Five protons and five neutrons in the 0f7/2 shell with a schematic force: bounds on the lowest I = 3, T = 0 level

Five protons and five neutrons occupy one j = 7/2 orbit, a finite basis of 16 states. In MeV,
H = n₁ + 2 n₂ + 3 n₃ − 2 n₄ + 3 n₅ + 2 n₆ + n₇,
where n_J counts the pairs of angular momentum J = 0, …, 7 (isospin 1 for even J, 0 for odd). Bound E, the lowest of the twelve levels with total spin I = 3 and isospin T = 0.

Bounds are rounded outwards (lower ones down, upper ones up). Gaps and percentages come from the printed numbers.

⟨H⟩ depends only on the mean n_J ≥ 0, so minimizing it under any conditions that every state obeys bounds E from below. There are 10·9/2 = 45 pairs, so E ≥ 45·(−2) = −90. Written as a sum over pairs, T² fixes Y = n₀ + n₂ + n₄ + n₆ at T(T + 1)/2 + 3·10·8/8 = 30. Likewise I² fixes X = 2 n₁ + 6 n₂ + 12 n₃ + 20 n₄ + 30 n₅ + 42 n₆ + 56 n₇ at I(I + 1) + 10·8·j(j + 1) = 12 + 1260 = 1272. These sum rules give −45.00, at n₁ = 28/9, n₄ = 30 and n₇ = 107/9.

The square of the rank-k multipole operator (k = 2, …, 7) can't be negative. Recoupled into pairs, it is G_k = 10 + 2 Σ R_k(J) n_J ≥ 0, with R_k(J) = −8(−1)^J{7/2 7/2 J; 7/2 7/2 k} (a 6j symbol). The isovector one (k ≥ 1) is G′_k = 30 + 2 (Σ_(J even) − 3 Σ_(J odd)) R_k(J) n_J ≥ 0. The six holes form pairs too. In a channel of w = 2J + 1 (singlet) or 3(2J + 1) (triplet) states, reordering the operators counts h_J = n_J + w(1 − 2·10/16) ≥ 0 of them, so n₀ ≥ 3/4, n₁ ≥ 3/4, n₂ ≥ 15/4, n₃ ≥ 7/4, n₄ ≥ 27/4, n₅ ≥ 11/4, n₆ ≥ 39/4 and n₇ ≥ 15/4. The SO(5) quasi-spin Casimir gives n₀ = [(10 − v)(12 − v)/4 + t(t + 1)]/8 at seniority v and reduced isospin t. State counting allows (v, t) = (2, 0), (4, 1) and (6, 0), with n₀ = 5/2, 7/4 and 3/4, so n₀ ≤ 5/2.

Of these 22 inequalities the minimum violates nine. Each step imposes the violated one that raises the bound most. Only the closest runners-up are named, and bounds come from the unrounded minima.
1. Imposing n₆ ≥ 39/4 gives E ≥ −6.00, at n₁ = 85/12, n₄ = 81/4, n₆ = 39/4 and n₇ = 95/12. In its place, G₅ (which was −17) would give −11.22, G′₁ (which was −30) would give −23.60 and n₂ ≥ 15/4 would give −30.00.
2. G₅ = 10 − (6006 n₀ + 286 n₁ − 3146 n₂ + 78 n₃ + 2678 n₄ − 2178 n₅ + 742 n₆ − 98 n₇)/3003 is −10.9 there. Imposing G₅ ≥ 0 gives E ≥ 16.07, at n₁ ≈ 5.65, n₂ ≈ 5.52, n₄ ≈ 14.73, n₆ = 39/4 and n₇ ≈ 9.35. In its place, n₂ ≥ 15/4 would give 9.00, G′₂ (which was −47) would give 7.43 and G₆ (which was −8.7) would give −0.05.
3. G₆ = 10 + (858 n₀ − 286 n₁ − 286 n₂ + 442 n₃ − 286 n₄ + 106 n₅ − 22 n₆ + 2 n₇)/429 is −7.72 there. Imposing G₆ ≥ 0 gives E ≥ 23.54, at n₀ ≈ 0.148, n₂ ≈ 0.0195, n₄ ≈ 20.08, n₅ ≈ 14.59, n₆ = 39/4 and n₇ ≈ 0.413. In its place, n₃ ≥ 7/4 would give 19.40.
4. G₂ = 10 + (210 n₀ + 170 n₁ + 98 n₂ + 10 n₃ − 70 n₄ − 110 n₅ − 70 n₆ + 98 n₇)/105 is −24.5 there. Imposing G₂ ≥ 0 gives E ≥ 24.91, at n₁ ≈ 1.17, n₂ ≈ 3.89, n₃ ≈ 3.64, n₄ ≈ 16.36, n₅ ≈ 4.03, n₆ = 39/4 and n₇ = 339/55. In its place, n₂ ≥ 15/4 would give 24.86.
5. Imposing n₀ ≥ 3/4 gives E ≥ 25.03, at n₀ = 3/4, n₁ ≈ 1.72, n₂ ≈ 3.64, n₃ ≈ 1.62, n₄ ≈ 15.86, n₅ ≈ 5.88, n₆ = 39/4 and n₇ ≈ 5.79.
6. Imposing n₃ ≥ 7/4 gives E ≥ 25.08, at n₀ = 3/4, n₁ ≈ 1.7689, n₂ ≈ 3.7944, n₃ = 7/4, n₄ ≈ 15.7056, n₅ ≈ 5.4561, n₆ = 39/4 and n₇ = 241/40. In its place, n₂ ≥ 15/4 would give 25.07.
Now all 22 hold, and G₂ is no longer tight. The linear program's multipliers give a certificate, in which no term after the first is negative in this sector. Using Σ n_J = 45,
H = 6147/245 + (1149/455) h₆ + (1089/560) G₅ + (33/35) G₆ + (46/35) h₀ + (3/7) h₃ − (81/70) (Y − 30) − (4/245) (X − 1272) ≥ 6147/245.
Leaving out one group at a time, the linear program falls to 21.01 without the hole pairs, to 22.55 without the odd-rank G_k and to 24.37 without the even-rank G_k, and can spare seniority or the G′_k.

Trial states in this sector bound E from above. One of greatest G₂, with n_J ≈ 1.59, 2.06, 7.14, 2.64, 8.44, 3.49, 12.83, 6.80, gives E ≤ 50.33. The best I = 3, T = 0 vector in 214 determinants (30 ms), with n_J ≈ 0.78, 1.00, 5.55, 3.11, 13.29, 4.32, 10.38, 6.57, gives E ≤ 35.15. The best vector's excess of 10.07 MeV over 25.08 comes from the certificate's terms (multiplier times value in the unrounded state), led by (1089/560)·3.00 for G₅ (58%), (33/35)·2.11 for G₆ (20%), (1149/455)·0.632 for h₆ (16%) and (3/7)·1.36 for h₃ (6%).

For O of the form a†a†a† (T1) or a†a†a (T2), the three-body terms of O†O + OO† ≥ 0 cancel, which leaves 37 matrix conditions on the n_J, of size ≤ 8. Step 6 violates 13, above all T2 at rank 11/2 and isospin 1/2. That one implies −74 n₀ + 22 n₁ + 116 n₂ + 28 n₃ − 62 n₄ + 29 n₅ − 3 n₆ + 29 n₇ ≥ 0, where step 6 has −197, and this cut alone gives 26.59. With all 37, a minimum (uncertified) has n_J ≈ 0.75, 1.07, 4.99, 2.86, 14.29, 4.58, 9.96, 6.50.
conditions | E ≥ | gap | time
sum rules | −45.00 | 567% | <1 ms
linear program | 25.08 | 71% | 3 ms
+ T1 | 25.27 | 70% | 30 ms
+ T2 | 31.19 | 28% | 70 ms
Gaps to the upper bound are shares of the 14.14 MeV of binding below 49.29, the mean energy of all T = 0 states. So 31.19 ≤ E ≤ 35.15 MeV, with the lower bound from the T2 row, whose own certificate isn't printed.

Nearby spins have these numbers of levels, two lower bounds and upper bound.
I | levels | linear program | + T1, T2 | E ≤
1 | 7 | 25.26 | 31.32 | 35.32
2 | 4 | 25.18 | 31.27 | 43.66
3 | 12 | 25.08 | 31.19 | 35.15
4 | 8 | 24.95 | 31.09 | 39.75
5 | 12 | 24.79 | 31.68 | 38.18
6 | 9 | 24.60 | 32.51 | 36.82
7 | 11 | 25.28 | 33.57 | 40.55
8 | 6 | 26.50 | 34.82 | 42.87
The lowest T = 0 level lies at or below 35.15. Run on all 14 possible spins, listed or not, the linear program leaves I ≤ 11 for it, the least bound among the rest being 35.87 at I = 12. Adding T1 and T2 leaves I ≤ 8, the least bound among the rest being 35.87 at I = 12, where only the linear program was run.